A band-filling lower bound for the Hubbard model on the trellis lattice at n = 1

Spin-½ electrons move on an infinite two-dimensional lattice with sites A and B in each cell. Each cell's bonds, with the far end's cell offset in brackets, are of three types:
  α (legs): A–A(1,0), B–B(1,0), with t = 1
  β (rungs): A–B, with t = 0.5
  γ (between ladders): B–A(0,1), B–A(1,1), with t = 1
Each site has five bonds.

  H = −Σ_bonds t T_ij + Σ_sites U d_i,

with T_ij = Σ_σ (c†_iσ c_jσ + h.c.), n_i = n_i↑ + n_i↓ and d_i = n_i↑ n_i↓. Here U = 10. There is n = 1 electron per site, and e is the ground-state energy per site. How well does Pauli's principle for the Hubbard operators bound e?

Bounds are rounded outwards (lower ones down, upper ones up). Gaps and percentages come from the printed numbers.

All sites are equivalent, so a ground state averaged over lattice symmetries and spin rotations has ⟨n_iσ⟩ = 1/2. Split c_σ into ξ_σ = c_σ(1 − n_−σ) and η_σ = c_σ n_−σ. Their mean anticommutators are 1/2 and 1/2, with no cross term. On a site Σ_σ η†η = 2d and ξ†η = 0, so for any μ and λ, H − μN is a quadratic form in (ξ, η). Each level ε of the hopping matrix gives it the block [[ε − μ, ε − λ], [ε − λ, ε − μ + 5]]. Since 0 ≤ A†A ≤ {A, A†} for any sum A of these operators, the matching block of occupations lies between 0 and diag(1/2, 1/2). Its least energy f is the sum of the negative eigenvalues of that diagonal matrix times the form's block. They solve E² − τE + D = 0, with τ the product's trace and D its determinant. With both spins,
  e ≥ μ + 2 avg f(ε),
where avg is the mean over the levels.

At wave vector k the levels solve ε² + (4 cos k₁)ε − 0.25 − 2 cos k₁ − cos k₂ + 2 cos 2k₁ − cos(k₁ + k₂) = 0. Let w sum the products of t over the walks of j steps from A to each site. By j:
    1: 1 on B(−1,−1), A(−1,0), B(0,−1), A(1,0); 0.5 on B. Σw² = 4.25.
    2: 4.25 on A; 2 on B(−2,−1), B(−1,−1), B(0,−1), B(1,−1); 1 on A(−2,0), A(−1,0), B(−1,0), A(1,0), B(1,0), A(2,0); 0.5 on A(−1,−1), A(0,−1), A(0,1), A(1,1). Σw² = 41.0625.
    3: 9.75 on A(−1,0), A(1,0); 9.5 on B(−1,−1), B(0,−1); 6 on A; 5.125 on B; 4 on B(−2,−1), B(1,−1); 3 on 4 sites; 1.5 on 10 sites; 1 on 5 sites; 0.5 on B(−2,−2), B(0,−2); 0.25 on B(0,1), B(1,1). Σw² ≈ 529.02.
    4: 41.0625 on A; 30 on B(−1,−1), B(0,−1); 26 on B(−2,−1), B(1,−1); 23 on A(−1,0), A(1,0); 18.5 on A(−2,0), A(2,0); 14.5 on B(−1,0), B(1,0); 9.25 on 4 sites; 8 on 3 sites; 6 on A(−3,0), A(3,0); 4 on 11 sites; 3 on 4 sites; 2 on 4 sites; 1 on 6 sites; 0.5 on A(−1,−2), A(1,2); 0.25 on 4 sites. Σw² ≈ 7842.1.
The moment M_j = avg ε^j is (−1)^j w at the start, and M_2j = Σw². These and longer walks give M_1 = 0, M_2 = 4.25, M_3 = −6, M_4 = 41.0625, M_5 = −110, M_6 ≈ 529.02, M_7 = −1813.875 and M_8 ≈ 7842.1. Numbers marked ≈ are rounded from exact fractions, which the later steps use.

A site's |t| add up to 4.5, so x = ε/4.5 lies in [−1, 1], and any polynomial p(x) ≤ f there gives a bound. It suffices that p ≤ 0, p ≤ τ and p² − τp + D ≥ 0, which exact root isolation confirms. The mean of x^j is M_j/4.5^j, shown rounded where it is long.
  μ = 2, λ = 0: τ = ε + 0.5, D = 0.25ε − 1.5, p = −1.562x² + 2.25x − 1.043, and 2 + 2(−1.043 − 1.562 × 17/81) gives e ≥ −0.7417.
  μ = 2.5, λ = 0.2: τ = ε, D = 0.1ε − 1.5725, p = 0.444x⁴ − 0.127x³ − 1.799x² + 2.417x − 1.267, and 2.5 + 2(−1.267 − 1.799 × 17/81 − 0.127 × (−16/243) + 0.444 × 73/729) gives e ≥ −0.6835.
  μ = 2.8, λ = 0.2: τ = ε − 0.3, D = −0.05ε − 1.55, p = −0.458x⁶ + 0.059x⁵ + 1.077x⁴ − 0.146x³ − 1.966x² + 2.422x − 1.406, and 2.8 + 2(−1.406 − 1.966 × 17/81 − 0.146 × (−16/243) + 1.077 × 73/729 + 0.059 × (−0.059612) − 0.458 × 0.063708) gives e ≥ −0.6678.
For the last, with each entry rounded from its exact value:
ε | τ | D | roots | f | p
−4.5 | −4.800 | −1.325 | −5.062, 0.262 | −5.062 | −5.088
−3.375 | −3.675 | −1.381 | −4.019, 0.344 | −4.019 | −4.022
−2.25 | −2.550 | −1.438 | −3.025, 0.475 | −3.025 | −3.032
−1.125 | −1.425 | −1.494 | −2.127, 0.702 | −2.127 | −2.128
0 | −0.300 | −1.550 | −1.404, 1.104 | −1.404 | −1.406
1.125 | 0.825 | −1.606 | −0.920, 1.745 | −0.920 | −0.922
2.25 | 1.950 | −1.663 | −0.642, 2.592 | −0.642 | −0.643
3.375 | 3.075 | −1.719 | −0.483, 3.558 | −0.483 | −0.484
4.5 | 4.200 | −1.775 | −0.387, 4.587 | −0.387 | −0.418

Upper bounds come from trial states. Uncorrelated sites, filled at random so as to minimize just the on-site terms, have energy 0. A Hartree–Fock state in a doubled cell (local spins up to 0.47, hardly any net spin) gives e ≤ −0.3157. Separate strips holding 4/5 of the bonds, in matrix-product states of bond dimension 120, give e ≤ −0.3645. A gap is the distance from a lower bound to −0.3645, relative to the energy 0.3645 gained over the uncorrelated sites.

Higher degrees use longer walks:
highest degree allowed | μ | λ | lower bound | gap | seconds
2 | 2 | 0 | −0.7417 | 103% | 0.4
4 | 2.5 | 0.2 | −0.6835 | 88% | 0.3
6 | 2.8 | 0.2 | −0.6678 | 83% | 0.5
8 | 2.66 | 0.24 | −0.6634 | 82% | 0.4
12 | 3.35 | 0.23 | −0.6629 | 82% | 0.8
16 | 1.91 | 0.23 | −0.6629 | 82% | 1
24 | 2.57 | 0.23 | −0.6629 | 82% | 2

Bounding the two parts of H separately gives −1.6549 for the free band (at degree 24) and 0 for the on-site term, a gap of 354%. The table's last row closes 77% of that. With λ = μ, so that no multiple of ξ†η = 0 is added to H − μ Σ c†c, degree 24 gives −1.0043 in place of −0.6629.

Anderson's bound instead spreads one cell of H − μN over equivalent terms of an operator h on the sites B00 A01 B10 A11 B11 A21, numbered from 1, and takes its lowest level over all particle numbers. Sites are named by position, so B10 is site B of cell (1,0). The best weights, at μ = 5.47, round to
  h = −0.24 T_13 − 1.76(T_24 + T_46)/2 − 0.5 T_45 − 0.5(T_12 + T_36)/2 − 1.5(T_14 + T_34)/2 + 2.92(d_1 + d_3)/2 + 3.48(d_2 + d_6)/2 + 13.63 d_4 − 0.03 d_5 − 1.87(n_1 + n_3)/2 − 2.17(n_2 + n_6)/2 − 6.94 n_4 + 0.04 n_5.
With 0, 1, 2, … electrons the lowest levels are about 0.00, −7.42, −9.68, −10.77, −11.59, −12.045, −12.045, −12.041, −11.88, −11.17, −10.27, −9.00, −1.88. The proved minimum gives e ≥ [−12.0450 + 5.47 × 2]/2 = −0.5525. A separate certificate, not shown, has less rounded coefficients, and its own minimum over all particle numbers gives −0.5522.
Below, U varies, and new upper bounds are from mean-field states.
U | separate parts | degree 24 | cluster | upper bound
2.5 | −1.6549 | −1.2160 | −1.4626 | −1.0159
5 | −1.6549 | −0.9625 | −1.0333 | −0.5907
10 | −1.6549 | −0.6629 | −0.5522 | −0.3645
20 | −1.6549 | −0.3911 | −0.2624 | −0.1612
40 | −1.6549 | −0.2077 | −0.1239 | −0.0810
The cluster beats the degree-24 bound at U = 10, 20 and 40.

Result: −0.5522 ≤ e ≤ −0.3645, a gap of 51%. The lower bound comes from the separate certificate for the cluster. The best mean-field energy found, −0.3157, is too high by 0.0488 to 0.2365.